Heat-bath dynamics of sequences of 4 letters with forbidden neighbours

Each site of an infinite chain holds one of a, b, c, d. There may be no string bd, ca, cb, cc, db, dc or dd. All allowed configurations have equal weight. At rate 1 each site is redrawn given all the others. Bound the generator's gap Δ in equilibrium.

All bounds are rounded outwards (lower ones down, upper ones up). The percentage width comes from the printed bounds, as does the percentage after “at least”, which is rounded down.

Minus the generator is H = Σhᵢ, with projectors hᵢ = 1 − (conditional average over site i). In each context, with a dot for that site, the odds of a:b:c:d are
1:1:0:1 in a·a
1:1:0:0 in a·b a·c b·a b·b b·c
1:0:1:0 in a·d b·d
Elsewhere its value is forced.
The moves connect all fillings of 3 or more sites, so only constants are invariant.

H² is H plus anticommutators, and only nearby ones can be negative. They obey {hᵢ,hⱼ} ≥ −c(hᵢ + hⱼ), with c the largest canonical correlation below 1 between the two sites, given the rest. The leading cases, one for each nonzero value:
context | joint weights | c²
a··a | [[1,1,0,1], [1,1,0,0], [0,0,0,1], [1,0,0,0]] | 36x² − 25x + 3 = 0, x = (25 + √193)/72
a··b | [[1,1,0,0], [1,1,0,0], [0,0,0,0], [1,0,0,0]] | 1/6
b··a | [[1,1,0,1], [1,1,0,0], [0,0,0,1], [0,0,0,0]] | 1/2
So c ≤ 0.735: H² ≥ (1 − 2c)H has coefficient −0.47 and fails.

The transfer matrix on a, b, c, d is [[1,1,1,1], [1,1,1,0], [0,0,0,1], [1,0,0,0]]. From x²(x² − 2x − 1) = 0 its top eigenvalue is 1 + √2, with left vector (1, 0.7071, 0.7071, 0.7071) and right (1, 0.8284, 0.1716, 0.4142). Unrounded, these give P(aa) = 0.207, P(ab) = 0.172, P(ac) = 0.036, P(ad) = 0.086, P(ba) = 0.146, P(bb) = 0.121, P(bc) = 0.025, P(cd) = 0.061, P(da) = 0.146.

Upper bounds. A test function Σₓe^(ikx)uₓ gives Δ ≤ f/S, its Dirichlet form over its variance, per site. Below, [w] is 1 where the string w occurs and 0 elsewhere. For u = [c] − [d] at k = π, f sums probability × rate × |change|² over one direction of each move that contributes: (c→a) 0.06066 × 1/2 × 1; a(d→a) 0.08579 × 1/3 × 1; a(d→b) 0.08579 × 1/3 × 1. S is the Fourier sum of the covariances at all distances, and both come from unrounded values. The best few distinct bounds from each length of string, with k the best multiple of π/2 or π/3 for each u:
u | mean | covariance at distance 0, 1, … | k | S | f | Δ ≤
[d] | 0.146 | 0.125, −0.0214, 0.00368 | π | 0.177 | 0.0572 | 0.324
[a] − [d] | 0.354 | 0.521, −0.150, 0.0258 | π | 0.884 | 0.305 | 0.346
[b] − [d] | 0.146 | 0.418, 0.0999, 0.00368 | 0 | 0.624 | 0.275 | 0.441
[c] − [d] | −0.0858 | 0.200, −0.0680, 0.00736 | π | 0.354 | 0.0875 | 0.248
[cd] | 0.0607 | 0.0570, −0.00368, −0.00368 | 2π/3 | 0.0657 | 0.0303 | 0.462
[da] | 0.146 | 0.125, −0.0214, 0.00368 | π | 0.177 | 0.0572 | 0.324
Optimizing u on 2, 3, 4, 5 sites (5, 13, 31, 75 parameters, 0.04 s) gives Δ ≤ 0.196, 0.1785, 0.17707, 0.176896 at k = π.

Lower bounds. Let εₘ be the least nonzero level of m consecutive terms with the worst fixed boundary. Terms more than 1 apart commute, so their products are ≥ 0, and ‖h‖ ≤ 1. Squaring the block and adding its translates, as Knabe did, then gives Δ ≥ (mεₘ − 1)/(m − 1). Gosset and Mozgunov's weights j(m + 1 − j) on the terms give (28/27)(ε₆ − 3/28) at m = 6. A semidefinite program also finds a γ for which H² − γH splits into positive m-term pieces and positive distant products, so Δ ≥ γ.
m | largest matrix | εₘ ≥ | that boundary | Knabe | Gosset–Mozgunov | unknowns in the program | γ | seconds
2 | 7 | 0.2650 | a…a | none | none | 10 | fails (≈ −0.19) | 0.02
3 | 17 | 0.2015 | a…a | none | none | 90 | 0.120 | 0.07
4 | 41 | 0.1874 | b…a | none | none | 617 | 0.1738 | 0.3
5 | 99 | 0.1842 | b…a | none | 0.0452 | 3812 | 0.176802 | 9.7
6 | 239 | 0.1816 | b…a | 0.0179 | 0.0772 | – | not run | 0.1

So 0.176802 ≤ Δ ≤ 0.176896, a width of 0.053% of the upper bound. The level ε₆ exceeds Δ by at least 2.6%.